Raising a lower bound a few operators at a time: 5 electrons in 5 orbitals of HS···H···SiH₃ with H1 1.37 Å from S and 2.16 Å from Si

The reacting complex HS···H···SiH₃, with H1 1.37 Å from S and 2.16 Å from Si, in a straight line. Bond lengths in Å: Si–H6 1.46. We keep 5 electrons in 5 localized ROHF/cc-pVDZ orbitals of the doublet, and freeze the other 30. Filled in the mean field: 1 = σ(H1–S), 2 = σ(Si–H6). Half filled: 3 = sp(Si). Empty: 4 = σ*(Si–H6), 5 = σ*(H1–S).

Let a_p and b_p remove an up and a down electron from orbital p, and E_pq = a_p†a_q + b_p†b_q. Then H = Σ h_pq E_pq + ½ Σ (pq|rs) (E_pq E_rs − δ_qr E_ps) is defined by these rounded integrals, with h_pq = h_qp and (pq|rs) = (qp|rs) = (rs|pq). Any others are set to zero. That can drop small repulsion integrals. With that and the rounding, this H is only a model of the active space. Energies are in millihartree.
h11 = −1926, h22 = −1792, h33 = −1460, h44 = −1124, h55 = −1155, h12 = −16, h13 = −46, h14 = −11, h15 = −165, h23 = −42, h24 = 15, h25 = 20, h34 = −59, h35 = −5, h45 = 30
(11|11) = 607, (11|22) = 173, (11|33) = 289, (11|44) = 183, (11|55) = 525, (22|22) = 585, (22|33) = 297, (22|44) = 482, (22|55) = 186, (33|33) = 391, (33|44) = 307, (33|55) = 292, (44|44) = 450, (44|55) = 195, (55|55) = 504
(13|13) = 32, (15|15) = 125, (23|23) = 22, (24|24) = 107, (25|25) = 3, (34|34) = 25, (35|35) = 35, (45|45) = 4
(11|12) = −2, (11|13) = −50, (11|14) = 3, (11|15) = 73, (11|23) = 22, (11|24) = 16, (11|25) = −3, (11|34) = −2, (11|35) = 62, (11|45) = −2, (22|13) = 29, (22|14) = 6, (22|15) = 19, (22|23) = −29, (22|24) = −78, (22|25) = −2, (22|34) = 44, (22|35) = −49, (22|45) = −14, (33|12) = 5, (33|13) = 40, (33|15) = 41, (33|23) = 29, (33|24) = 35, (33|25) = −11, (33|35) = −36, (33|45) = −2, (44|13) = 31, (44|14) = 2, (44|15) = 22, (44|23) = −21, (44|24) = −60, (44|34) = 24, (44|35) = −48, (44|45) = −7, (55|13) = −26, (55|14) = 2, (55|15) = 85, (55|23) = 22, (55|24) = 18, (55|25) = −3, (55|34) = −2, (55|35) = 52
(12|13) = 3, (12|15) = 2, (12|23) = 3, (12|24) = 3, (12|35) = −2, (13|15) = 29, (13|23) = 5, (13|24) = 6, (13|25) = −3, (13|35) = −22, (14|24) = −2, (14|34) = 4, (15|23) = 5, (15|24) = 4, (15|25) = −2, (15|35) = −10, (23|24) = 26, (23|25) = −7, (23|34) = 6, (23|45) = −3, (24|25) = −7, (24|34) = −19, (24|35) = −8, (24|45) = 4, (25|34) = −4, (25|35) = 3, (25|45) = 2, (34|45) = −9

E₀ is the lowest energy of this finite-basis H for N↑ = 3 up and N↓ = 2 down electrons. Write u_p = a_p†a_p and d_p = b_p†b_p for the occupations. ⟨H⟩ is linear in the moments, the expectation values of normal-ordered products, which make up the reduced density matrices (RDMs). As H is real, we can take the state to be real, so that a product and its adjoint have the same moment. Minimizing ⟨H⟩ over all values of the moments that meet a chosen set of necessary conditions is a semidefinite program, and gives a lower bound (the variational 2-RDM method, or bootstrap).

The N-representability conditions that we impose are:
- Sum rules: ⟨(N↑ − 3)X⟩ = ⟨(N↓ − 2)X⟩ = 0, where X is 1, a_p†a_q or b_p†b_q.
- Box bounds: a product of occupations has a moment between 0 and 1, and any other moment is within ±0.5.
- ⟨A†A⟩ ≥ 0 for each single operator A that is a product of one or two creators or annihilators.
- The square O†O has ⟨O†O⟩ ≥ 0 for every real combination O of the operators in a chosen basis, so that their moment matrix ⟨A†B⟩ is positive semidefinite. It has a block for each way of changing N↑ and N↓: a†a (with b†b and 1), a†b, b†a, aa, ba, bb, a†a†, a†b†, b†b†, a, b, a† and b†. Complete blocks give the P (pair), Q (hole pair) and G (particle–hole) conditions.

This H is small enough to diagonalize, so we do that first. To make a trial state, we take the main kets of the exact lowest state, and optimize and round their amplitudes. This trial state, which we don't normalize, gives an upper bound. In its kets, pq creates the singlet pair a_p†b_q† + a_q†b_p†, pp creates a_p†b_p†, and a lone p creates a_p†.
ψ = 500|11 22 3⟩ − 43|11 44 3⟩ − 43|22 55 3⟩ − 18|22 35 1⟩ + 14|11 33 4⟩ + 13|22 33 5⟩ − 10|11 44 2⟩ − 7|11 23 4⟩ − 7|15 22 3⟩ − 5|22 33 1⟩ − 5|22 55 1⟩ + 4|44 55 3⟩ − 3|11 24 3⟩ − 3|11 45 2⟩ + 3|11 45 3⟩ − 2|11 33 5⟩ + 2|15 33 2⟩ + 2|24 33 1⟩ − 2|25 33 1⟩ + 2|35 44 1⟩ − |12 44 3⟩ − |12 55 3⟩ − |15 24 3⟩ + |15 44 3⟩ + |22 44 1⟩ − |33 44 5⟩ − |33 55 4⟩ + |44 55 2⟩
Its energy is U ≈ −5917.531, and its correlation energy, counted from its first ket, is 24. The orbitals hold 1.98, 1.98, 1.00, 0.02 and 0.02 electrons. By the gap we mean U minus the lower bound, and by a gain or loss a rise or fall of the lower bound. We also solve with complete blocks beforehand, and use that bound and E₀ to judge our progress and decide when to stop.

We start from 137 operators, and add 10 by a quick search that, after each solve, takes the candidate with the highest estimated gain per operator. That gives this basis:
Block a†a: all but a1†a3, a3†a2, u3, a4†a3, a5†a3, b3†b1, b3†b2, d3, b3†b4 and b5†b3
Block a†b: all but a1†b3, a2†b3, a3†b1, a3†b2, a3†b4, a3†b5, a4†b3 and a5†b3
Block b†a: all but b1†a3, b2†a3, b3†a1, b3†a2, b3†a3, b3†a4, b3†a5, b4†a3 and b5†a3
Block aa: all but a3a1, a3a2, a4a3 and a5a3
Block ba: all but b3a1, b3a2, b1a3, b2a3, b3a3, b4a3, b5a3, b3a4 and b3a5
Block bb: all but b3b1, b3b2, b4b3 and b5b3
Block a†a†: all but a1†a3†, a2†a3†, a3†a4† and a3†a5†
Block a†b†: all but a1†b3†, a2†b3†, a3†b1†, a3†b2†, a3†b4†, a3†b5†, a4†b3† and a5†b3†
Block b†b†: all but b1†b3†, b2†b3†, b3†b4† and b3†b5†
Block a: all but a3
Block b: all but b3
Block a†: all but a3†
Block b†: all but b3†
The bound is then −5939.94.

At each step we look for single operators or small groups that would rule out the current minimizer, and shortlist them, mainly by cheap estimates that use ψ. We try each candidate by solving again, and keep the one that raises the bound most per operator. Those that we show or work through are picked afterwards: the winner, and a sample that favours large gains and violations. Choices are made before rounding, and ties or very near ties are broken arbitrarily. Gains, losses and computed bounds follow from the rounded gaps, so a very small gain or loss shows as zero. Moments, matrix entries, weights and other diagnostics are each rounded from unrounded values, so they can disagree in the last digits, or show as zero when small. Numbers are computed in floating point unless they are called proved. Proved bounds are rounded outwards, and the windows between them come from the printed numbers, as do percentages. By the minimizer we mean the optimal moments, taken near their analytic centre if they aren't unique.

The dual solution is a certificate: it writes ⟨H⟩ as the bound plus nonnegative terms, such as weighted squares. A term's slack is its value in ψ, so the slacks add up to the gap and show where the bound, or ψ, falls short. In a tight certificate, an operator's square can therefore have a large weight only if the operator nearly annihilates ψ. A certificate's split into squares isn't unique, so squares that we quote in different places can come from different splits. If a square averages to −v at the minimizer, forcing it up to zero should raise the bound by about kv²/2, where k is its stiffness. A new operator often gains more than that, since it allows other squares too. One extra solve gives the stiffness of every square: 1/k = gᵀ(∇²Φ)⁻¹g, where g is the gradient of that average with respect to the independent moments, and Φ = −μ Σ log det is the interior-point solver's barrier, summed over the blocks and scalar inequalities, at the central path's point with μ = gap/200.

Step 1. The gap is 22.41. We try 28 candidates, and show 8.
Slack in each block or other part of the certificate, leaving out any that rounds to zero: a†a 15.6, a†b 1.3, ba 0.2, a†b† 5.3.
Terms with most slack, taking at most one from each block: the square of a3†b3† + 0.22 a5†b1† + 0.18 a5†b5† + 0.16 a4†b2† + … with weight 185 has 5; the square of b3†b5 − 0.92 a2†a3 + 0.85 d1 − 1.92 + … with weight 91 has 5; the square of a3†b3 − 0.69 a1†b5 − 0.27 a1†b1 − 0.26 a4†b4 + … with weight 110 has 1.1.
(a) The minimizer has ⟨a3†b3†b5a5⟩ = −0.16 (0.00 in ψ; coefficient 70 in ⟨H⟩, counting every term with this moment), ⟨a3†b1†b3a5⟩ = 0.15 (0.04 in ψ; coefficient −44 in ⟨H⟩), ⟨u3⟩ = 0.94, ⟨d3⟩ = 0.04, ⟨d5⟩ = 0.005, ⟨u3u5⟩ = 0.01, ⟨d1d3⟩ = 0.02 and ⟨d3d5⟩ = 0. For O = b3†b5 − 0.7 b1†b3 + 0.3 a5†a3,
⟨O†O⟩ = [⟨d5⟩ − ⟨d3d5⟩] + 0.49[⟨d3⟩ − ⟨d1d3⟩] + 0.09[⟨u3⟩ − ⟨u3u5⟩] + 0.6⟨a3†b3†b5a5⟩ − 0.42⟨a3†b1†b3a5⟩ = 0.005 + 0.010 + 0.084 − 0.096 − 0.063 = −0.060, against 0.083 in ψ.
Adding a5†a3 would give the enlarged matrix the lowest eigenvalue −0.053, whose eigenvector's square has stiffness 2600, which suggests a gain of 3.7. It gains 7.63.
(b) The minimizer has ⟨u3d3⟩ = 0.01 and ⟨u5d5⟩ = 0.00. For O = b3a3 + b5a5,
⟨O†O⟩ = ⟨u3d3⟩ + ⟨u5d5⟩ + 2⟨a3†b3†b5a5⟩ = 0.01 + 0.00 − 0.32 = −0.31, against 0.009 in ψ.
Adding b3a3 would give eigenvalue −0.16 and stiffness 670, so we expect 8.6. It gains 6.50.
Gains from other candidates: b3†b2 → 3.05; b5†b3 → 6.33; a3†b5 → 4.98; b3†a2, b3†a5 and b5†a3 → 2.95; a3†b1† → 4.48; a5†b3† → 2.04.
We keep a5†a3, which moves an electron from sp(Si) to σ*(H1–S).

Step 2. The gap is 14.78. We try 27 candidates, and show 11.
Terms with most slack: the square of b3†b5 + 0.61 d1 + 0.55 d5 − 1.22 + … with weight 229 has 3.7.
(a) The minimizer has ⟨a1†b4†b2a3⟩ = −0.034 (0.000 in ψ; coefficient 12 in ⟨H⟩), ⟨d2⟩ = 0.973, ⟨d4⟩ = 0.007, ⟨u1d2⟩ = 0.967 and ⟨u3d4⟩ = 0.006. For O = a3†b4 − 0.9 a1†b2,
⟨O†O⟩ = [⟨d4⟩ − ⟨u3d4⟩] + 0.81[⟨d2⟩ − ⟨u1d2⟩] + 1.8⟨a1†b4†b2a3⟩ = 0.001 + 0.005 − 0.061 = −0.055, against 0.0072 in ψ.
Adding a3†b4 would give eigenvalue −0.044 and stiffness 210, so we expect 0.20. It gains 1.58.
(b) The minimizer has ⟨a1†b5†b1a3⟩ = −0.087 (0.00 in ψ; coefficient 58 in ⟨H⟩), ⟨u1⟩ = 0.99, ⟨u3⟩ = 0.97, ⟨d1⟩ = 0.98, ⟨d5⟩ = 0.01, ⟨u1d5⟩ = 0.00 and ⟨u3d1⟩ = 0.95. For O = a1†b5† + a3†b1†,
⟨O†O⟩ = [1 − ⟨u1⟩ − ⟨d5⟩ + ⟨u1d5⟩] + [1 − ⟨u3⟩ − ⟨d1⟩ + ⟨u3d1⟩] + 2⟨a1†b5†b1a3⟩ = 0.000 + 0.000 − 0.174 = −0.174, against 0.003 in ψ.
Adding a3†b1† would give eigenvalue −0.090 and stiffness 580, so we expect 2.3. It gains 2.82.
(c) The minimizer has ⟨a2†b4†b3a5⟩ = 0.09 (0.00 in ψ; coefficient −8 in ⟨H⟩), ⟨u5⟩ = 0.01, ⟨u2u5⟩ = 0.01 and ⟨d3d4⟩ = 0.00. For O = a2†a5 − b3†b4,
⟨O†O⟩ = [⟨u5⟩ − ⟨u2u5⟩] + [⟨d4⟩ − ⟨d3d4⟩] − 2⟨a2†b4†b3a5⟩ = 0.000 + 0.007 − 0.180 = −0.173, against 0.008 in ψ.
Adding b3†b4 would give eigenvalue −0.12 and stiffness 220, so we expect 1.6. It gains 3.24.
Gains from other candidates: a1†a3 → 3.02; a1†b3 → 1.93; a2†b3 → 3.04; a3†b5 → 2.73; b3a3 → 2.36; b3a5 → 1.46; a1†b3† → 0.69; a4†b3† → 3.02.
We keep b3†b4, which moves an electron from σ*(Si–H6) to sp(Si). Since b3†b4 takes an electron from the nearly empty σ*(Si–H6), it nearly annihilates ψ, and its square averages to only 0.0078 there. The new certificate has b3†b4 in the square of d4 + 0.86 d2 + 0.79 b3†b4 − 1.27 + …, with weight 161.

Step 3. The gap is 11.54. We try 30 candidates, and show 11.
(a) The minimizer has ⟨u1d3⟩ = 0.025 (0.002 in ψ), ⟨d3a1†a3⟩ = −0.011 (0.001 in ψ; coefficient 80 in ⟨H⟩), ⟨a1†b1†b3a5⟩ = −0.087 (−0.03 in ψ; coefficient 58 in ⟨H⟩), ⟨d1⟩ = 0.98, ⟨d3⟩ = 0.025, ⟨u3d3⟩ = 0.011, ⟨u5d1⟩ = 0.00 and ⟨a3†b1†b3a5⟩ = 0.03. For O = a1†b3 − 0.5 a3†b3 − 0.1 a5†b1,
⟨O†O⟩ = [⟨d3⟩ − ⟨u1d3⟩] + 0.25[⟨d3⟩ − ⟨u3d3⟩] + 0.01[⟨d1⟩ − ⟨u5d1⟩] + ⟨d3a1†a3⟩ + 0.2⟨a1†b1†b3a5⟩ − 0.1⟨a3†b1†b3a5⟩ = 0.0000 + 0.0035 + 0.0098 − 0.0110 − 0.0174 − 0.0030 = −0.0181, against 0.0032 in ψ.
Adding a1†b3 would give eigenvalue −0.019 and stiffness 3700, so we expect 0.67. It gains 1.29.
(b) The minimizer has ⟨a3†b3†b5a5⟩ = −0.074 (0.00 in ψ; coefficient 70 in ⟨H⟩) and ⟨u5d5⟩ = 0.01. For O = b3a3 + b5a5,
⟨O†O⟩ = ⟨u3d3⟩ + ⟨u5d5⟩ + 2⟨a3†b3†b5a5⟩ = 0.011 + 0.010 − 0.148 = −0.127, against 0.009 in ψ.
Adding b3a3 would give eigenvalue −0.068 and stiffness 1100, so we expect 2.5. It gains 2.55.
(c) The minimizer has ⟨a1†b5†b1a3⟩ = −0.069 (0.00 in ψ; coefficient 58 in ⟨H⟩), ⟨d5⟩ = 0.01, ⟨u1d1⟩ = 0.98 and ⟨u3d5⟩ = 0.01. For O = a1†b1 − a3†b5,
⟨O†O⟩ = [⟨d1⟩ − ⟨u1d1⟩] + [⟨d5⟩ − ⟨u3d5⟩] + 2⟨a1†b5†b1a3⟩ = 0.000 + 0.000 − 0.138 = −0.138, against 0.001 in ψ.
Adding a3†b5 would give eigenvalue −0.072 and stiffness 580, so we expect 1.5. It gains 2.16.
Gains from other candidates: a1†a3 → 2.47; a3†a2 → 1.84; b5†b3 → 2.51; a5†b3 → 0.23; b3†a2, b3†a3 and b5†a3 → 0.42; a1†b3† → 0.50; a3†b1† → 2.10; a3†b4† → 1.42.
We keep b3a3, which takes a pair from sp(Si). The new certificate has b3a3 in the square of b5a5 + 0.45 b4a4 + 0.45 b3a3 − 0.3 b5a1 + …, with weight 67, and its cross terms with b3a3 supply 60 of the coefficient 70 of ⟨a3†b3†b5a5⟩ in ⟨H⟩.

Step 4. The gap is 8.99. We try 31 candidates, and show 11.
Slack by part: a†a 8.4, a†b 0.3, ba 0.1, a†b† 0.2.
(a) The minimizer has ⟨a1†b5†b1a3⟩ = −0.072 (0.00 in ψ; coefficient 58 in ⟨H⟩), ⟨u3⟩ = 0.98, ⟨d5⟩ = 0.01, ⟨u1u3⟩ = 0.97 and ⟨d1d5⟩ = 0.00. For O = a1†a3 + b1†b5,
⟨O†O⟩ = [⟨u3⟩ − ⟨u1u3⟩] + [⟨d5⟩ − ⟨d1d5⟩] + 2⟨a1†b5†b1a3⟩ = 0.010 + 0.010 − 0.144 = −0.124, against 0.016 in ψ.
Adding a1†a3 would give eigenvalue −0.077 and stiffness 500, so we expect 1.5. It gains 2.12.
(b) The minimizer has ⟨a1†b1†b3a5⟩ = −0.089 (−0.03 in ψ; coefficient 58 in ⟨H⟩), ⟨a2†b2†b3a5⟩ = 0.045 (0.00 in ψ; coefficient −14 in ⟨H⟩), ⟨u1d1⟩ = 0.98, ⟨u2d2⟩ = 0.98, ⟨u4d4⟩ = 0.007, ⟨u5d3⟩ = 0.0060, ⟨a1†b1†b2a2⟩ = 0.00, ⟨a1†b1†b4a4⟩ = −0.001, ⟨a2†b2†b4a4⟩ = −0.079 and ⟨a4†b4†b3a5⟩ = 0.0003. For O = b3a5 − 0.6 b4a4 + 0.1 b1a1 − 0.1 b2a2,
⟨O†O⟩ = ⟨u5d3⟩ + 0.36⟨u4d4⟩ + 0.01⟨u1d1⟩ + 0.01⟨u2d2⟩ − 1.2⟨a4†b4†b3a5⟩ + 0.2⟨a1†b1†b3a5⟩ − 0.2⟨a2†b2†b3a5⟩ − 0.12⟨a1†b1†b4a4⟩ + 0.12⟨a2†b2†b4a4⟩ − 0.02⟨a1†b1†b2a2⟩ = 0.0281 (diagonal) − 0.0365 (cross terms) = −0.0084, against 0.0089 in ψ.
Adding b3a5 would give eigenvalue −0.010 and stiffness 4100, so we expect 0.21. It gains 0.36.
(c) The minimizer has ⟨d1⟩ = 0.98 and ⟨u3d5⟩ = 0.01. For O = a1†b1 − a3†b5,
⟨O†O⟩ = [⟨d1⟩ − ⟨u1d1⟩] + [⟨d5⟩ − ⟨u3d5⟩] + 2⟨a1†b5†b1a3⟩ = 0.000 + 0.000 − 0.144 = −0.144, against 0.001 in ψ.
Adding a3†b5 would give eigenvalue −0.074 and stiffness 640, so we expect 1.8. It gains 2.17.
Gains from other candidates: a3†a2 → 1.86; a4†a3 → 0.90; b3†b1 → 2.14; b3†b2 → 1.99; b1a3, b2a3 and b3a4 → 1.51; b2a3 → 0.48; b2a3 and b3a4 → 0.87; a3†b1† → 1.93.
We keep a3†b5, which moves an electron from σ*(H1–S) to sp(Si) and flips its spin. Since a3†b5 takes an electron from the nearly empty σ*(H1–S), it nearly annihilates ψ, and its square averages to only 0.0001 there. The new certificate has a3†b5 in the square of a2†b4 + 0.8 a1†b1 + 0.54 a1†b5 − 0.5 a3†b5 + …, with weight 68, and its cross terms with a3†b5 supply 54 of the coefficient 58 of ⟨a1†b5†b1a3⟩ in ⟨H⟩.

Step 5. The gap is 6.82. We try 30 candidates, and show 9.
(a) The minimizer has ⟨a3†a4⟩ = 0.018 (0.000 in ψ; coefficient −118 in ⟨H⟩). For A = a2†a3† and B = a2†a4†,
⟨A†A⟩ = 1 − ⟨u2⟩ − ⟨u3⟩ + ⟨u2u3⟩ = 0
⟨A†B⟩ = −⟨a3†a4⟩ + ⟨u2a3†a4⟩ = −0.0022, ⟨B†B⟩ = 1 − ⟨u2⟩ − ⟨u4⟩ + ⟨u2u4⟩ = 0.0007
So O = A + 0.9B has ⟨O†O⟩ = −0.0034, against 0.00007 in ψ.
Adding a2†a3† would give eigenvalue −0.0023 and stiffness 32000, so we expect 0.08. It gains 0.26.
(b) The minimizer has ⟨a1†b1†b3a5⟩ = −0.070 (−0.03 in ψ; coefficient 58 in ⟨H⟩), ⟨u1d1⟩ = 0.98, ⟨u5d3⟩ = 0.004, ⟨u5d5⟩ = 0.008, ⟨u5b3†b5⟩ = 0.0011 and ⟨a1†b1†b5a5⟩ = −0.086. For O = b3a5 + 0.9 b5a5 + 0.15 b1a1,
⟨O†O⟩ = ⟨u5d3⟩ + 0.81⟨u5d5⟩ + 0.0225⟨u1d1⟩ + 1.8⟨u5b3†b5⟩ + 0.3⟨a1†b1†b3a5⟩ + 0.27⟨a1†b1†b5a5⟩ = 0.0040 + 0.0065 + 0.0221 + 0.0020 − 0.0210 − 0.0232 = −0.0096, against 0.0042 in ψ.
Adding b3a5 would give eigenvalue −0.0087 and stiffness 6100, so we expect 0.23. It gains 0.47.
(c) The minimizer has ⟨a2†b2†b4a3⟩ = −0.043 (0.00 in ψ; coefficient 52 in ⟨H⟩), ⟨u2⟩ = 0.991, ⟨d4⟩ = 0.007, ⟨u2u3⟩ = 0.983 and ⟨d2d4⟩ = 0.000. For O = a3†a2 + b2†b4,
⟨O†O⟩ = [⟨u2⟩ − ⟨u2u3⟩] + [⟨d4⟩ − ⟨d2d4⟩] + 2⟨a2†b2†b4a3⟩ = 0.008 + 0.007 − 0.086 = −0.071, against 0.010 in ψ.
Adding a3†a2 would give eigenvalue −0.059 and stiffness 600, so we expect 1.0. It gains 1.92.
Gains from other candidates: a3†b1 → 0.06; a3†b2 → 1.32; a4†b3 → 0.19; b3†a2 and b3†a3 → 0.23; a3†b2† → 0.15; a4†b3† → 0.87.
We keep a3†a2, which moves an electron from σ(Si–H6) to sp(Si). The new certificate has a3†a2 in the square of d4 + 0.9 u2 + 0.73 a3†a2 + 0.34 b2†b4 − 1.22 + …, with weight 98, and its cross terms with a3†a2 supply 48 of the coefficient 52 of ⟨a2†b2†b4a3⟩ in ⟨H⟩.

Step 6. The gap is 4.90. We try 29 candidates, and show 11.
Slack by part: a†a 4.06, a†b 0.18, ba 0.08, a†b† 0.58.
Terms with most slack: the square of b3†b5 + 0.97 d1 + 0.94 d5 − 1.8 + … with weight 131 has 1.4; the square of a1†b5† + 0.83 a1†b1† − 0.07 a3†b3† + 0.06 a5†b5† + … with weight 292 has 0.35.
(a) The minimizer has ⟨a1†b1†b3a5⟩ = −0.07 (−0.03 in ψ; coefficient 58 in ⟨H⟩). For A = a1†a5, B = a3†a5, C = b3†b1 and D = b5†b1,
⟨A†A⟩ = ⟨u5⟩ − ⟨u1u5⟩ = 0.0080
⟨A†B⟩ = −⟨u5a1†a3⟩ = −0.0008, ⟨B†B⟩ = ⟨u5⟩ − ⟨u3u5⟩ = 0.004
⟨A†C⟩ = ⟨a1†b1†b3a5⟩ = −0.069, ⟨B†C⟩ = ⟨a3†b1†b3a5⟩ = 0.056, ⟨C†C⟩ = ⟨d1⟩ − ⟨d1d3⟩ = 0.98
⟨A†D⟩ = ⟨a1†b1†b5a5⟩ = −0.086, ⟨B†D⟩ = ⟨a3†b1†b5a5⟩ = 0.007, ⟨C†D⟩ = −⟨d1b3†b5⟩ = 0.00, ⟨D†D⟩ = ⟨d1⟩ − ⟨d1d5⟩ = 0.98
So O = A − 0.5B + 0.1C + 0.1D has ⟨O†O⟩ = −0.0079, against 0.0034 in ψ.
Adding b3†b1 would give eigenvalue −0.0094 and stiffness 14000, so we expect 0.62. It gains 1.23.
(b) The minimizer has ⟨a2†b2†b3a4⟩ = −0.09 (−0.03 in ψ; coefficient 52 in ⟨H⟩) and ⟨u2u4⟩ = 0.007 (0.001 in ψ). For A = a2†a4 and B = b3†b2,
⟨A†A⟩ = ⟨u4⟩ − ⟨u2u4⟩ = 0.0066
⟨A†B⟩ = ⟨a2†b2†b3a4⟩ = −0.090, ⟨B†B⟩ = ⟨d2⟩ − ⟨d2d3⟩ = 0.98
So O = A + 0.1B has ⟨O†O⟩ = −0.0016, against 0.013 in ψ.
Adding b3†b2 would give eigenvalue −0.013 and stiffness 7600, so we expect 0.64. It gains 1.26.
(c) The minimizer has ⟨a1†b4†b2a3⟩ = −0.023 (0.000 in ψ; coefficient 12 in ⟨H⟩), ⟨d2⟩ = 0.982, ⟨d4⟩ = 0.007, ⟨u1d2⟩ = 0.978 and ⟨u3d4⟩ = 0.006. For O = a3†b4 − 0.9 a1†b2,
⟨O†O⟩ = [⟨d4⟩ − ⟨u3d4⟩] + 0.81[⟨d2⟩ − ⟨u1d2⟩] + 1.8⟨a1†b4†b2a3⟩ = 0.001 + 0.003 − 0.041 = −0.037, against 0.0072 in ψ.
Adding a3†b4 would give eigenvalue −0.026 and stiffness 230, so we expect 0.08. It gains 0.86.
Gains from other candidates: a1†a3 → 0.23; b5†b3 → 0.36; a2†b3 → 1.30; b3†a2 → 0.08; b2a3 → 0.35; b3a5 → 0.49; b3b1 and b3b2 → 0.12; a4†b3† → 0.94.
We keep a2†b3, which moves an electron from sp(Si) to σ(Si–H6) and flips its spin.

Step 7. The gap is 3.60. We try 26 candidates.
As a check, we then solve for each operator not yet in block a†a, with these gains: a1†a3 → 0.16; u3 → 0.00; a4†a3 → 0.29; b3†b1 → 1.27; b3†b2 → 0.33; d3 → 0.00; b5†b3 → 0.63.
And for each not yet in block a†b: a1†b3 → 0.83; a3†b1 → 0.04; a3†b2 → 0.05; a3†b4 → 0.40; a4†b3 → 0.14; a5†b3 → 0.19.
And for each not yet in block b†a: b1†a3 → 0.00; b2†a3 → 0.00; b3†a1 → 0.14; b3†a2 → 0.00; b3†a3 → 0.02; b3†a4 → 0.00; b3†a5 → 0.00; b4†a3 → 0.03; b5†a3 → 0.00.
And for each not yet in block ba: b3a1 → 0.15; b3a2 → 0.10; b1a3 → 0.02; b2a3 → 0.16; b4a3 → 0.01; b5a3 → 0.03; b3a4 → 0.01; b3a5 → 0.46.
And for each not yet in block bb: b3b1 → 0.11; b3b2 → 0.04; b4b3 → 0.00; b5b3 → 0.00.
And for each not yet in block a†b†: a1†b3† → 0.04; a2†b3† → 0.12; a3†b1† → 0.13; a3†b2† → 0.16; a3†b4† → 0.01; a3†b5† → 0.01; a4†b3† → 0.03; a5†b3† → 0.91.
The best of these is also the best of our candidates. We keep b3†b1, which moves an electron from σ(H1–S) to sp(Si).

Step 8. The gap is 2.331. We try 24 candidates, and show 10.
Slack by part: a†a 1.92, a†b 0.23, ba 0.08, a†b† 0.10.
Terms with most slack: the square of d1 + 0.98 b3†b5 + 0.92 d5 − 1.05 + … with weight 128 has 0.6.
(a) The minimizer has ⟨a1†b4†b2a3⟩ = −0.021 (0.000 in ψ; coefficient 12 in ⟨H⟩), ⟨d2⟩ = 0.989, ⟨d4⟩ = 0.008, ⟨u1d2⟩ = 0.984 and ⟨u3d4⟩ = 0.007. For O = a3†b4 − 0.9 a1†b2,
⟨O†O⟩ = [⟨d4⟩ − ⟨u3d4⟩] + 0.81[⟨d2⟩ − ⟨u1d2⟩] + 1.8⟨a1†b4†b2a3⟩ = 0.001 + 0.004 − 0.038 = −0.033, against 0.0072 in ψ.
Adding a3†b4 would give eigenvalue −0.022 and stiffness 270, so we expect 0.065. It gains 0.437.
(b) The minimizer has ⟨a2†b3†b5a4⟩ = 0.022 (0.000 in ψ; coefficient −16 in ⟨H⟩), ⟨u2d3⟩ = 0.003 and ⟨u4d5⟩ = 0.004. For O = b3a2 − b5a4,
⟨O†O⟩ = ⟨u2d3⟩ + ⟨u4d5⟩ − 2⟨a2†b3†b5a4⟩ = 0.003 + 0.004 − 0.044 = −0.037, against 0.0025 in ψ.
Adding b3a2 would give eigenvalue −0.022 and stiffness 470, so we expect 0.11. It gains 0.118.
Gains from other candidates: a1†a3 → 0.169; a4†a3 → 0.319; b3†b2 → 0.366; b5†b3 → 0.322; a4†b3 → 0.153; a5†b3 → 0.049; a2†b3† → 0.114; a3†b2† → 0.138.
We keep a3†b4, which moves an electron from σ*(Si–H6) to sp(Si) and flips its spin. The new certificate has a3†b4 in the square of a2†b4 − 0.87 a3†b4 + 0.13 a3†b3 − 0.12 a4†b2 + …, with weight 118, and its cross terms with a3†b4 supply −24 of the coefficient −38 of ⟨a3†b2†b4a4⟩ in ⟨H⟩.

Step 9. The gap is 1.894. We try 29 candidates, and show 12.
(a) The minimizer has ⟨a2†b3†b5a4⟩ = 0.019 (0.000 in ψ; coefficient −16 in ⟨H⟩), ⟨u4⟩ = 0.010, ⟨d3⟩ = 0.005, ⟨u2u4⟩ = 0.002 and ⟨d3d5⟩ = 0.001. For O = b5†b3 − 0.9 a2†a4,
⟨O†O⟩ = [⟨d3⟩ − ⟨d3d5⟩] + 0.81[⟨u4⟩ − ⟨u2u4⟩] − 1.8⟨a2†b3†b5a4⟩ = 0.004 + 0.006 − 0.034 = −0.024, against 0.010 in ψ.
Adding b5†b3 would give eigenvalue −0.020 and stiffness 590, so we expect 0.12. It gains 0.327.
(b) The minimizer has ⟨u2d3⟩ = 0.002 and ⟨u4d5⟩ = 0.003. For O = b3a2 − b5a4,
⟨O†O⟩ = ⟨u2d3⟩ + ⟨u4d5⟩ − 2⟨a2†b3†b5a4⟩ = 0.002 + 0.003 − 0.038 = −0.033, against 0.0025 in ψ.
Adding b3a2 would give eigenvalue −0.019 and stiffness 500, so we expect 0.090. It gains 0.115.
(c) The minimizer has ⟨a1†b2†b3a5⟩ = −0.029 (−0.004 in ψ; coefficient 10 in ⟨H⟩) and ⟨a1†b1†b5a5⟩ = −0.0879 (−0.0851 in ψ; coefficient 250 in ⟨H⟩). For A = a1†a5, B = b5†b1, C = b3†b2 and D = b3†b1,
⟨A†A⟩ = ⟨u5⟩ − ⟨u1u5⟩ = 0.00859
⟨A†B⟩ = ⟨a1†b1†b5a5⟩ = −0.0879, ⟨B†B⟩ = ⟨d1⟩ − ⟨d1d5⟩ = 0.988
⟨A†C⟩ = ⟨a1†b2†b3a5⟩ = −0.0291, ⟨B†C⟩ = −⟨b1†b3†b5b2⟩ = 0.002, ⟨C†C⟩ = ⟨d2⟩ − ⟨d2d3⟩ = 0.99
⟨A†D⟩ = ⟨a1†b1†b3a5⟩ = −0.024, ⟨B†D⟩ = −⟨d1b3†b5⟩ = 0.00, ⟨C†D⟩ = ⟨b1†b2⟩ − ⟨d3b1†b2⟩ = 0, ⟨D†D⟩ = ⟨d1⟩ − ⟨d1d3⟩ = 0.99
So O = A + 0.09B + 0.03C + 0.02D has ⟨O†O⟩ = −0.00064, against 0.00094 in ψ.
Adding b3†b2 would give eigenvalue −0.0034 and stiffness 25000, so we expect 0.14. It gains 0.376.
Gains from other candidates: a4†b3 → 0.102; a5†b3 → 0.079; b3a1 → 0.018; b3a5 → 0.051; b3b1 → 0.165; a1†b3† → 0.011; a3†b1†, a4†b3† and a5†b3† → 0.382; a3†b1† and a5†b3† → 0.181; a5†b3† → 0.086.
We keep b3†b2, which moves an electron from σ(Si–H6) to sp(Si).

Step 10. The gap is 1.518. We try 27 candidates.
Slack by part: a†a 1.15, a†b 0.23, b†a 0.01, ba 0.05, a†a† 0.01, a†b† 0.07.
The off-diagonal moments that lower the minimizer's energy most, relative to ψ, are ⟨a1†b1†b5a5⟩ = −0.0877 (−0.0851 in ψ; coefficient 250 in ⟨H⟩), ⟨d2a3†a4⟩ = −0.007 (0.000 in ψ; coefficient 88 in ⟨H⟩), ⟨d2a3†a5⟩ = 0.005 (0.001 in ψ; coefficient −98 in ⟨H⟩) and ⟨a3†b1†b3a5⟩ = 0.045 (0.036 in ψ; coefficient −44 in ⟨H⟩).
As a check, we then solve for each operator not yet in block a†a, with these gains: a1†a3 → 0.070; u3 → 0.000; a4†a3 → 0.134; d3 → 0.000; b5†b3 → 0.376.
And for each not yet in block a†b: a1†b3 → 0.055; a3†b1 → 0.026; a3†b2 → 0.045; a4†b3 → 0.167; a5†b3 → 0.087.
And for each not yet in block b†a: b1†a3 → 0.000; b2†a3 → 0.001; b3†a1 → 0.001; b3†a2 → 0.000; b3†a3 → 0.004; b3†a4 → 0.000; b3†a5 → 0.000; b4†a3 → 0.001; b5†a3 → 0.001.
And for each not yet in block ba: b3a1 → 0.024; b3a2 → 0.204; b1a3 → 0.030; b2a3 → 0.031; b4a3 → 0.026; b5a3 → 0.002; b3a4 → 0.000; b3a5 → 0.066.
And for each not yet in block bb: b3b1 → 0.101; b3b2 → 0.010; b4b3 → 0.000; b5b3 → 0.000.
And for each not yet in block a†a†: a1†a3† → 0.003; a2†a3† → 0.001; a3†a4† → 0.018; a3†a5† → 0.008.
And for each not yet in block a†b†: a1†b3† → 0.011; a2†b3† → 0.069; a3†b1† → 0.052; a3†b2† → 0.008; a3†b4† → 0.000; a3†b5† → 0.007; a4†b3† → 0.015; a5†b3† → 0.062.
The best of these is also the best of our candidates. We keep b5†b3, which moves an electron from sp(Si) to σ*(H1–S). The new certificate has b5†b3 in the square of d1 + 0.97 a3†a5 − 0.93 u2 + 0.7 b5†b3 + …, with weight 41.

Step 11. The gap is 1.142. We try 29 candidates, and show 13.
(a) The minimizer has ⟨a3†b2†b4a4⟩ = 0.025 (0.020 in ψ; coefficient −38 in ⟨H⟩) and ⟨b1†b4†b3b2⟩ = −0.0011 (−0.0006 in ψ; coefficient −12 in ⟨H⟩). For A = b2†b4, B = b1†b3, C = a4†a2 and D = a4†a3,
⟨A†A⟩ = ⟨d4⟩ − ⟨d2d4⟩ = 0.00796
⟨A†B⟩ = −⟨b1†b4†b3b2⟩ = 0.00108, ⟨B†B⟩ = ⟨d3⟩ − ⟨d1d3⟩ = 0.0036
⟨A†C⟩ = ⟨a2†b2†b4a4⟩ = −0.0859, ⟨B†C⟩ = ⟨a2†b1†b3a4⟩ = −0.0036, ⟨C†C⟩ = ⟨u2⟩ − ⟨u2u4⟩ = 0.990
⟨A†D⟩ = ⟨a3†b2†b4a4⟩ = 0.0254, ⟨B†D⟩ = ⟨a3†b1†b3a4⟩ = −0.006, ⟨C†D⟩ = ⟨a2†a3⟩ − ⟨u4a2†a3⟩ = 0, ⟨D†D⟩ = ⟨u3⟩ − ⟨u3u4⟩ = 0.99
So O = A − 0.2B + 0.09C − 0.03D has ⟨O†O⟩ = −0.00035, against 0.00026 in ψ.
Adding a4†a3 would give eigenvalue −0.0012 and stiffness 35000, so we expect 0.025. It gains 0.114.
(b) The minimizer has ⟨a4†b2†b3a5⟩ = 0.0014 (0.0000 in ψ; coefficient −6 in ⟨H⟩), ⟨a3†b1†b3a5⟩ = 0.048 (0.036 in ψ; coefficient −44 in ⟨H⟩), ⟨u3d1⟩ = 0.99, ⟨u4d2⟩ = 0.0002, ⟨u5d3⟩ = 0.0032 and ⟨a3†b1†b2a4⟩ = 0.000. For O = b2a4 − 0.8 b3a5 + 0.04 b1a3,
⟨O†O⟩ = ⟨u4d2⟩ + 0.64⟨u5d3⟩ + 0.0016⟨u3d1⟩ − 1.6⟨a4†b2†b3a5⟩ + 0.08⟨a3†b1†b2a4⟩ − 0.064⟨a3†b1†b3a5⟩ = 0.00020 + 0.00205 + 0.00158 − 0.00224 + 0.00000 − 0.00307 = −0.00148, against 0.00063 in ψ.
Adding b1a3 and b3a5 would give eigenvalue −0.0050 and stiffness 8800, so we expect 0.11. They gain 0.132, and separately they gain 0.023 and 0.052.
Gains from other candidates: a1†a3 → 0.097; a1†b3 → 0.019; a5†b3 → 0.023; b3a2 → 0.002; b4a3 → 0.029; b3a5 → 0.052; a1†b3† → 0.003; a3†b1†, a4†b3† and a5†b3† → 0.227; a3†b1† and a5†b3† → 0.128; a3†b5† → 0.005; a5†b3† → 0.043.
We keep a4†a3, which moves an electron from sp(Si) to σ*(Si–H6).

Step 12. The gap is 1.028. We try 27 candidates, and show 6.
Terms with most slack: the square of d1 − 0.93 a3†a2 − 0.87 b4†b3 + 0.82 d5 + … with weight 50 has 0.21; the square of a2†b3 + 0.61 a3†b4 − 0.49 a2†b5 − 0.45 a2†b4 + … with weight 61 has 0.14.
Off the diagonal, the energy is lowered most by ⟨a3†b1†b3a5⟩ = 0.048 (0.036 in ψ; coefficient −44 in ⟨H⟩), ⟨d2a3†a5⟩ = 0.006 (0.001 in ψ; coefficient −98 in ⟨H⟩) and ⟨u2a3†a5⟩ = 0.006 (0.001 in ψ; coefficient −84 in ⟨H⟩).
add | lowest eigenvector of the enlarged matrix | eigenvalue −v | eigenvector's square in ψ | k | kv²/2 | gain
a1†a3 | 0.5 b5†b3 − 0.5 b2†b4 − 0.4 a1†a3 − 0.2 a2†a4 + … | −0.00091 | 0.00047 | 36000 | 0.015 | 0.098
a3†b2 | 0.7 a3†b2 + 0.4 a5†b5 − 0.3 a1†b1 + 0.3 a1†b2 + … | −0.00092 | 0.00061 | 29000 | 0.012 | 0.019
a4†b3 | 0.7 a1†b5 − 0.6 a4†b3 − 0.2 a5†b5 + 0.2 a4†b5 + … | −0.00072 | 0.00045 | 3800 | 0.001 | 0.007
b1a3, b3a5 | 0.7 b3a5 − 0.7 b4a4 − 0.1 b2a4 − 0.08 b2a2 + … | −0.0059 | 0.0017 | 8200 | 0.14 | 0.162
b3a5 | 0.7 b4a4 − 0.7 b3a5 + 0.3 b2a4 + 0.2 b3a3 + … | −0.0027 | 0.0012 | 13000 | 0.047 | 0.068
b3b2 | 0.7 b5b1 − 0.6 b3b2 + 0.2 b5b2 + 0.1 b4b2 + … | −0.00039 | 0.00051 | 30000 | 0.002 | 0.004
We keep a1†a3, which moves an electron from sp(Si) to σ(H1–S).

Step 13. The gap is 0.930. We try 29 candidates, and show 8.
add | eigenvector | −v | in ψ | k | kv²/2 | gain
a3†b2 | 0.8 a3†b2 + 0.4 a5†b5 − 0.3 a1†b1 + 0.2 a1†b2 + … | −0.00078 | 0.00056 | 33000 | 0.010 | 0.015
b1a3, b3a5 | 0.7 b4a4 − 0.7 b3a5 + 0.1 b2a4 + 0.08 b2a2 + … | −0.0060 | 0.0018 | 8700 | 0.16 | 0.172
b2a3 | 0.8 b4a4 − 0.5 b5a5 + 0.3 b3a3 − 0.03 b2a3 + … | −0.00040 | 0.00041 | 95000 | 0.008 | 0.012
b3a5 | 0.7 b4a4 − 0.6 b3a5 + 0.3 b2a4 + 0.2 b3a3 + … | −0.0027 | 0.0012 | 14000 | 0.051 | 0.066
b3b1 | 0.6 b3b1 + 0.6 b5b1 + 0.6 b4b2 − 0.2 b4b1 + … | −0.00056 | 0.000075 | 47000 | 0.007 | 0.033
a3†b1†, a4†b3†, a5†b3† | 0.7 a2†b2† + 0.7 a3†b1† − 0.1 a1†b1† + 0.09 a2†b1† + … | −0.0060 | 0.0016 | 6800 | 0.12 | 0.279
a3†b4† | 0.6 a3†b4† − 0.4 a2†b4† − 0.4 a1†b1† − 0.3 a1†b5† + … | −0.00023 | 0.00072 | 41000 | 0.001 | 0.001
a3†b5† | 0.6 a1†b5† + 0.5 a2†b2† + 0.4 a3†b3† + 0.3 a3†b5† + … | −0.00025 | 0.00065 | 49000 | 0.002 | 0.001
We keep a3†b1†, a4†b3† and a5†b3†.

Step 14. The gap is 0.651. We try 29 candidates, and show 9.
Slack by part: a†a 0.47, a†b 0.09, bb 0.02, a†b† 0.07.
Terms with most slack: the square of a3†a2 + 0.8 a3†a4 + 0.57 b4†b3 − 0.39 + … with weight 38 has 0.12; the square of a2†b2† + 0.09 a4†b4† + 0.08 a3†b1† − 0.07 a5†b1† + … with weight 389 has 0.040.
Off the diagonal, the energy is lowered most by ⟨b2†b3⟩ = 0.005 (0.000 in ψ; coefficient −84 in ⟨H⟩), ⟨d2a3†a5⟩ = 0.005 (0.001 in ψ; coefficient −98 in ⟨H⟩) and ⟨u2a3†a5⟩ = 0.005 (0.001 in ψ; coefficient −84 in ⟨H⟩).
add | eigenvector | −v | in ψ | k | kv²/2 | gain
a1†b3 | 0.7 a1†b3 − 0.5 a2†b2 − 0.4 a4†b4 + 0.3 a2†b4 + … | −0.0015 | 0.00004 | 4900 | 0.006 | 0.028
a3†b2 | 0.8 a3†b2 + 0.4 a5†b5 + 0.3 a2†b1 + 0.2 a1†b2 + … | −0.00074 | 0.0010 | 56000 | 0.015 | 0.023
b3a1 | 0.8 b5a1 − 0.3 b3a1 + 0.3 b2a4 + 0.2 b4a2 + … | −0.00010 | 0.00034 | 130000 | 0.001 | 0.001
b1a3, b3a5 | 0.7 b3a5 − 0.7 b4a4 − 0.2 b2a4 − 0.2 b4a2 + … | −0.0029 | 0.00051 | 9700 | 0.041 | 0.052
b4a3 | 0.7 b4a2 + 0.4 b1a5 + 0.3 b3a3 − 0.3 b4a3 + … | −0.00018 | 0.00020 | 99000 | 0.002 | 0.002
b3b1 | 0.7 b4b2 + 0.6 b3b1 + 0.3 b5b1 − 0.2 b4b1 + … | −0.00083 | 0.00012 | 34000 | 0.012 | 0.036
b3b2 | 0.7 b5b1 − 0.6 b3b2 + 0.2 b5b2 − 0.2 b4b2 + … | −0.00068 | 0.00051 | 48000 | 0.011 | 0.018
a2†b3† | 0.5 a2†b4† + 0.5 a3†b3† + 0.4 a5†b1† + 0.3 a2†b3† + … | −0.00041 | 0.00011 | 100000 | 0.008 | 0.013
a3†b2† | 0.7 a1†b1† + 0.7 a3†b2† − 0.2 a3†b1† + 0.08 a2†b1† + … | −0.0016 | 0.00034 | 17000 | 0.022 | 0.032
We keep b3b1, which takes a pair from σ(H1–S) and sp(Si).

With 16 operators added, the bound is −5918.146 and the gap is 0.615. We stop here, because little is left to gain in this way.

To judge what completing one block would gain, we can add up kv²/2 over the negative eigenvectors that it would have at the last minimizer:
block | lowest eigenvalue | Σ kv²/2 | gain
a†a | 0 | 0 | 0.000
a†b | −0.0014 | 0.015 | 0.055
b†a | −0.0016 | 0.007 | 0.028
aa | 0.0009 | 0 | 0.000
ba | −0.0034 | 0.073 | 0.140
bb | −0.00061 | 0.010 | 0.025
a†a† | −0.00019 | 0.001 | 0.004
a†b† | −0.0015 | 0.026 | 0.042
b†b† | 0.0006 | 0 | 0.000
Completing every block, which gives all of P, Q and G, would leave a gap of 0.339. Adding the T1 and T2 conditions as well, ⟨O†O + OO†⟩ ≥ 0 for every cubic O, would leave 0.061.

A cheaper search takes the candidate with the highest score per operator at each step, without trying the others. Let −v be the lowest eigenvalue that the candidate's block would have at the minimizer, and s the average in ψ of that eigenvector's square. From the same start, each score picks up to 15 operators, and stops sooner if it finds no candidate that fits. These are its picks, and the gap after each:
By the violation v: b3a3 → 15.91; b3†b4 → 12.05; a3†b5 → 9.13; a3†b2 → 7.71; a3†b4 → 5.74; a3†b1 → 5.57; b3†b1 → 3.32; b5†b3 → 3.01; a2†b3 → 2.261; a5†a3 → 1.635; b3†b2 → 1.285; b3a5 → 1.157; b1a3 → 1.044; a3†a5† → 0.998; a4†a3 → 0.850.
By the relative violation v/(v + s): a3†b2 → 21.22; b3a3 → 14.81; a3†b1† → 12.18; b3†b4 → 8.63; a1†a3 → 7.88; a3†b1 → 7.80; a4†b3 → 7.74; b3a2 → 7.69; b5b3 → 7.66; b4b3 → 7.62; a3†b5 → 6.79; a1†a3† → 6.78; a2†a3† → 6.76; a2†b3 → 5.09; a2†b3† → 4.95.
By their product v²/(v + s): b3a3 → 15.91; b3†b4 → 12.05; a3†b5 → 9.13; a3†b2 → 7.71; a3†b4 → 5.74; a3†b1 → 5.57; a1†b3 → 4.39; a2†b3 → 3.34; a4†b3 → 3.20; a5†b3 → 2.959; b3†b1 → 2.098; b1a3 and b3a5 → 1.585; a5†a3 → 1.299; b3†b2 → 1.009.
The search above left 0.651 after 15 operators.

The sum-of-squares certificate for the conditions that we chose, rounded to rational numbers and verified in exact arithmetic, proves E₀ ≥ −5918.147. These are some of its main squares:
weight | operator | slack
486 | b2†b4 + 0.38 a2†a4 − 0.17 u4 + 0.4 + … | 0.03
452 | b1†b5 + 0.47 a1†a5 + 0.18 b1†b3 + 0.09 a5†a1 + … | 0.01
421 | a2†b2† + 0.09 a4†b4† + 0.04 a3†b1† + 0.03 a4†b3† + … | 0.04
347 | a1†a5 + 0.12 u1 + 0.11 d5 + 0.08 b5†b1 + … | 0.01
333 | u1 + 0.95 d5 + 0.77 d1 − 2.19 + … | 0.03
206 | u2 + 0.92 d4 + 0.86 u4 − 1.83 + … | 0.05
To see why b1†b5 and a5†a1 go together, note that b1†b5|22 55 3⟩ = a5†a1|11 22 3⟩. These kets have amplitudes −43 and 500 in ψ, so they cancel in b1†b5 + 0.086 a5†a1. Its square averages to 0.00066 in ψ, against 0.0080 for b1†b5 alone.
Note that a2†b2†|11 44 3⟩ = a4†b4†|11 22 3⟩. These kets have amplitudes −43 and 500 in ψ, so they cancel in a2†b2† + 0.086 a4†b4†. Its square averages to 0.00086 in ψ, against 0.0082 for a2†b2† alone.
Note that a1†a5|22 55 3⟩ = b5†b1|11 22 3⟩. These kets have amplitudes −43 and 500 in ψ, so they cancel in a1†a5 + 0.086 b5†b1. Its square averages to 0.00090 in ψ, against 0.0082 for a1†a5 alone.

With the trial state, we have proved −5918.147 ≤ E₀ ≤ −5917.531, a window of 0.616, or 2.6% of ψ's correlation energy. Our earlier diagonalization gave E₀ ≈ −5917.592, so the lower bound is off by 0.555 and the upper by 0.061.